Delsarte–Yudin and Cohn–Woo three-point bounds for 33 particles on the sphere S¹³ with the long-range repulsion −r

N = 33 classical particles lie on the unit sphere in ℝ¹⁴, and r is the chord between two. The energy E sums −r over all 528 pairs, and E₀ is its minimum.

Bounds are rounded outwards (lower ones down, upper ones up). The percentages that pairs and triples leave or close come from the printed bounds, and shares of the slack are rounded so that they add up.

With t = x·y = 1 − r²/2, a pair has f(t) = −(2 − 2t)^(1/2). The zonal polynomials of S¹³ are P₁ = t, P₂ = (14t² − 1)/13, P₃ = (16t³ − 3t)/13, P₄ = (96t⁴ − 32t² + 1)/65, … By the addition theorem, each structure factor S_k = 1 + (2/33) Σ_pairs P_k(t) is a sum of squares. For h = Σ c_k P_k,
E = 544.5 c₀ − 16.5 h(1) + Σ_pairs (f − h) + 16.5 Σ_(k≥1) c_k S_k,
so E₀ ≥ 544.5 c₀ − 16.5 h(1) if h ≤ f and c₁, c₂, … ≥ 0.

Where should h touch f? The uniform moments are ⟨t^j⟩ = 0, 1/14, 0, 3/224, … If S₁ to S_m vanished, a particle's 32 partners would have Σ t^j = 33⟨t^j⟩ − 1 = −1, 19/14, −1, −125/224, … up to j = m. Rule m, the Gauss or Radau quadrature for these sums, puts w partners at each root t of a polynomial. As f's derivatives are nonnegative, its Hermite interpolant there is an h ≤ f. Each has c_k ≥ 0, and proves E₀ ≥ 16.5 Σ w f. The last column is the rule's own 1 + Σ w P_(m+1)(t), which no real configuration can make negative. All entries are calculated from the unrounded t and w.
m | polynomial | t (w) | f(t) | lower bound | S_(m+1)
1 | 32t + 1 | −1/32 (32) | −1.436 | −758.29 | −1.4
2 | (t + 1)(434t − 5) | −1 (1.35), 0.012 (30.65) | −2.000, −1.406 | −755.652 | −0.43
3 | 252t² + 182t − 5 | −0.749 (2.38), 0.027 (29.62) | −1.870, −1.395 | −755.4198 | 1.9
At m = 4, the rule has a root outside (−1, 1). Rule 3 has S₅ = 0.81, S₆ = 0.97, S₇ = 0.96, S₈ = 1.0, S₉ = 1.0, and nothing negative up to k = 16, so by duality those degrees add nothing.

For an explicit h of degree 3, round the nodes to −0.7, −0.7, 0, 0 (doubled where h is tangent). Calculated unrounded and shown to 6 decimals, f's divided differences are
order 0: −1.843909, −1.843909, −1.414214, −1.414214
order 1: 0.542326, 0.61385, 0.707107
order 2: 0.102178, 0.133223
order 3: 0.044351
h = −1.843909 + 0.542326(t + 0.7) + 0.102178(t + 0.7)² + 0.044351(t + 0.7)²t
= −1.414214 + 0.707107t + 0.164269t² + 0.044351t³
= −1.40248 + 0.715423 P₁ + 0.152535 P₂ + 0.036035 P₃.
Here f − h = (t + 0.7)²t² f⁽⁴⁾(ξ)/24 ≥ 0, h(1) = −0.498487 and E₀ ≥ −755.43.

Could real particles follow rule 3? Call its shells A, B. The polynomials ℓ_a = Σ ℓ_ak P_k that are 1 on shell a and 0 on the others are 0.0342 − 1.29 P₁, 0.9658 + 1.29 P₁. Sums of their products would be uniform averages, so a pair in shell c, at t, would carry 33 Σ ℓ_ak ℓ_bk P_k(t)/n_k − ℓ_a(1)δ_bc − ℓ_b(1)δ_ac triangles with the other sides a and b, where n_k = 1, 14 counts harmonics. The table uses the unrounded t and ℓ.
ab on c | Gram determinant | count
AA on A | −1.521 | −0.387
AB on A | −0.092 | 1.77
BB on A | 0.437 | 27.846
AA on B | −0.092 | 0.143
AB on B | 0.437 | 2.241
BB on B | 0.998 | 26.375
The count is negative for AA on A. The count is positive, although a negative determinant forbids the triangle, for AB on A and AA on B. About one particle, each of its B partners would see others at azimuthal cosines −0.75 (×2.241), 0.026 (×26.375), so (from the unrounded values) their structure factors on S¹² would start 0, 0, 0.07, 1.9, 0.84, 0.93.

For three distinct particles x, y, z let u = x·y, v = x·z, p = y·z − uv and q = (1 − u²)(1 − v²). The zonal polynomials of the azimuths about x become Q₀ = 1, Q₁ = p, Q₂ = (13p² − q)/12, Q₃ = (5p³ − pq)/4, Q₄ = (85p⁴ − 30p²q + q²)/56, Q₅ = (323p⁵ − 170p³q + 15pq²)/168, … Averaged over triples, M_k[i, j] = 31⟨u^i v^j Q_k⟩ + ⟨u^(i+j) (1 − u²)^k⟩ is positive semidefinite, by the same addition theorem, and the Gram determinant requires q ≥ p². A semidefinite program adds this up to total degree D, and interval arithmetic verifies its bound.
D | moments | nearest shells t (w) with w > 0.06, uncertified | lower bound | seconds
6 | 22 | −1 (0.4), −0.66 (2.1), 0.02 (28.5), 0.18 (1) | −755.3987 | 0.1
8 | 40 | −1 (0.1), −0.85 (1.5), −0.09 (10.3), 0.06 (19.9), 0.4 (0.2) | −755.3462 | 0.3
10 | 66 | −1 (0.5), −0.8 (1), −0.26 (0.7), −0.01 (25.1), 0.18 (4.6) | −755.3388 | 1.3
12 | 101 | −1 (0.3), −0.81 (1.4), 5×10⁻⁵ (28.8), 0.31 (1.4) | −755.3354 | 3.3
14 | 146 | −1 (0.3), −0.81 (1.4), 0 (28.8), 0.31 (1.4) | no gain | 5.4
16 | 203 | −1 (0.3), −0.81 (1.4), 0 (28.8), 0.31 (1.4) | no gain | 19

The best of 1000 numerical descents has, numerically, 4 kinds of site (16 + 8 + 5 + 4), with t from −1 to 0.309. Its verified energy gives −755.3354 ≤ E₀ ≤ −755.3219. Random positions average −739.57, so the correlation energy (the amount that the upper bound saves) is 15.75. Pairs alone leave 0.62% of the correlation energy. Triples close 21.6% of that at D = 6, 75.2% at D = 8, 82.7% at D = 10, 86.2% at D = 12, 86.2% at D = 14 and 86.2% at D = 16, leaving 0.086%.

At D = 8 the gain over pairs (uncertified) falls to 66% without M₀, 21% without M₁ and 49% without M₂. It stays above 95% without any one of q ≥ p², M₃ and M₄. At D = 12, S₁ to S₅ are 0, 0.0024, 0, 2.2, 0.41 in the relaxed optimum (where 0 means under 10⁻⁴) and 0, 0.0016, 0, 2.3, 0.087 in the trial. On the trial, the certificate's slack comes from penalized triangles (61%), M₂ (30%) and smaller terms (9%). No pair's slack can exceed the gap, so interval bounds on it show that a ground state has every r ≥ 0.59.